Ground-state phase diagram of the Ising model on the centred rectangular lattice

The infinite centred rectangular lattice consists of the integer points (x, y) with x + y even, with metric R² = x² + 2y². Each site has a spin σ = ±1, and H = Σ J σᵢσⱼ − Σ h σᵢ, counting each pair once, with couplings labelled by symmetry class.

class | R² | example | pairs per site
1 | 3 | (0,0) to (1,1) | 2
3 | 8 | (0,0) to (0,2) | 1

Bound the ground-state energy per site, E₀, for all real J₁, J₃ and h.

With spatial averages M = ⟨σ⟩ and C = ⟨σᵢσⱼ⟩, the energy per site is E = −hM + 2J₁C₁ + J₃C₃. An inequality that holds in every state of a small cluster can be averaged over all the cluster's symmetry images. That makes it a linear constraint on these moments in any configuration, periodic or not. Below, a, b, c, … are the values on a cluster's sites, in order, and brackets give the classes of their pairs. A star marks the image under reversal of all spins.

On the pair a (0,0), b (0,2) [in class 3], L₁ = ⟨(1−a)(1−b)⟩ = 1 − 2M + C₃ ≥ 0.
On (0,0), (1,1) [in class 1], L₂ = ⟨(1−a)(1−b)⟩ = 1 − 2M + C₁ ≥ 0.
On the triangle a (0,0), b (1,1), c (0,2) [ab, bc in class 1; ac in 3], ⟨(a−b+c)²⟩ = 3 − 4C₁ + 2C₃ ≥ 1, as the sum is odd, so L₃ = 1 − 2C₁ + C₃ ≥ 0.
On the sites of L₃, (a+b+c)² ≥ 1 gives L₄ = 1 + 2C₁ + C₃ ≥ 0.

These and their starred images, with the obvious 1 − C₃ ≥ 0, enclose a polytope with 6 vertices, listed here up to reversal. As E is linear, its least value at a vertex bounds E₀ from below.

vertex | k with Lₖ = 0 | M | C₁ | C₃ | E
I | 1, 2, 3 | 1 | 1 | 1 | 2J₁ + J₃ − h
II | 1, 1*, 3, 4 | 0 | 0 | −1 | −J₃
III | 2, 2*, 4 | 0 | −1 | 1 | J₃ − 2J₁
IV | 1, 2, 4 | 1/3 | −1/3 | −1/3 | (−2J₁ − J₃ − h)/3

Periodic structures realize these:
I: σ = +1 everywhere.
II: σ = −1 only where x − y ≡ 0 mod 4 (2-site cell).
III: σ = −1 only where x ≡ 0 mod 2 (2-site cell).
IV: σ = −1 only where y ≡ 0 mod 3 (3-site cell).

As all 6 are realized, the bound is always exact. A realized vertex is a ground state wherever no adjacent vertex (in brackets) is lower:
I: h ≥ 0 (I*), h ≥ 2J₁ + 2J₃ (II), h ≥ 4J₁ (III), h ≥ 4J₁ + 2J₃ (IV).
II: 2J₁ + 2J₃ ≥ h (I), 2J₁ + 2J₃ + h ≥ 0 (I*), 2J₃ ≥ 2J₁ + h (IV), 2J₃ + h ≥ 2J₁ (IV*).
III: 4J₁ ≥ h (I), 4J₁ + h ≥ 0 (I*), 4J₁ ≥ 4J₃ + h (IV), 4J₁ + h ≥ 4J₃ (IV*).
IV: 4J₁ + 2J₃ ≥ h (I), 2J₁ + h ≥ 2J₃ (II), 4J₃ + h ≥ 4J₁ (III).

The last table starts from the box in which each moment has its own range, and admits the Lₖ by cluster size. It counts the region's vertices and those that a structure realizes. The searches whose results were kept took under 0.01 s, with candidate clusters and inequalities already listed.

inequalities | vertices | realized | relative volume
none | 8 | 2 | 4.50
up to 2 sites | 5 | 3 | 1.50
up to 3 sites | 6 | 6 | 1.00